Matching powers in a factorization for a sextic single well

(a) A particle on the line has H = −d²/dx² + V with V = x⁶/4 + x⁴/2 + 3x³/2 − 5x²/4 + 3x/2 (ħ²/2m = 1). E₀ is its lowest energy. Choose the factorization so as to cancel as much of V as possible. Does it give E₀ exactly?
(b) As in (a), with V = x⁶/4 + x⁴/2 + 2x³ − 5x²/4 + 2x.

Bounds are rounded outwards (lower ones down, upper ones up). Percentages come from the rounded numbers as printed.

(a) For real W(x), integrating ‖ψ′ + Wψ‖² by parts gives H = A†A + U, with A = d/dx + W and U = V + W′ − W². As A†A ≥ 0, E₀ ≥ inf U, and a number lies under U if the difference can be written with no negative term. Take W = ax³ + bx² + kx + s, and cancel the coefficients in U of
  x⁶: 1/4 − a² = 0, take a = 1/2
  x⁵: −2ab = −b = 0, so b = 0
  x⁴: −2ak − b² + 1/2 = 1/2 − k = 0, so k = 1/2
  x³: −2as − 2bk + 3/2 = 3/2 − s = 0, so s = 3/2

With W = x³/2 + x/2 + 3/2,
  W′ = 3x²/2 + 1/2 and W² = x⁶/4 + x⁴/2 + 3x³/2 + x²/4 + 3x/2 + 9/4
  U = −7/4
is constant. A annihilates χ = exp(−∫W), and χ = e^(−x⁴/8 − x²/4 − 3x/2) has finite energy. So E₀ = −7/4 exactly.

For comparison: take ψ = φ = e^(−3(x + 1)²/2), so that ψ′/φ = −3x − 3. Averaging over the normalized φ², x is Gaussian with mean −1 and variance 1/6, so ⟨x⟩ = −1, ⟨x²⟩ = 7/6, ⟨x³⟩ = −3/2, ⟨x⁴⟩ = 25/12 and ⟨x⁶⟩ = 347/72. Then
  kinetic = ⟨9x² + 18x + 9⟩ = 21/2 − 18 + 9 = 3/2
  potential = ⟨x⁶/4 + x⁴/2 + 3x³/2 − 5x²/4 + 3x/2⟩ = 347/288 + 25/24 − 9/4 − 35/24 − 3/2 = −853/288
and E₀ ≤ 3/2 − 853/288 = −421/288 < −1.46. That is too high by 9.3% of the zero-point energy (3.11).

(b) Take W = ax³ + bx² + kx + s, and cancel the coefficients in U of
  x⁶: 1/4 − a² = 0, take a = 1/2
  x⁵: −2ab = −b = 0, so b = 0
  x⁴: −2ak − b² + 1/2 = 1/2 − k = 0, so k = 1/2
  x³: −2as − 2bk + 2 = 2 − s = 0, so s = 2

With W = x³/2 + x/2 + 2,
  W′ = 3x²/2 + 1/2 and W² = x⁶/4 + x⁴/2 + 2x³ + x²/4 + 2x + 4
  U = −7/2
is constant. A annihilates χ = exp(−∫W), and χ = e^(−x⁴/8 − x²/4 − 2x) has finite energy. So E₀ = −7/2 exactly.

For comparison: take ψ = φ = e^(−2(x + 5/4)²), so that ψ′/φ = −4x − 5. Averaging over the normalized φ², x is Gaussian with mean −5/4 and variance 1/8, so ⟨x⟩ = −5/4, ⟨x²⟩ = 27/16, ⟨x³⟩ = −155/64, ⟨x⁴⟩ = 937/256 and ⟨x⁶⟩ = 38995/4096. Then
  kinetic = ⟨16x² + 40x + 25⟩ = 27 − 50 + 25 = 2
  potential = ⟨x⁶/4 + x⁴/2 + 2x³ − 5x²/4 + 2x⟩ = 38995/16384 + 937/512 − 155/32 − 135/64 − 5/2 = −85901/16384
and E₀ ≤ 2 − 85901/16384 < −3.2429. That is too high by 6.9% of the zero-point energy (3.70).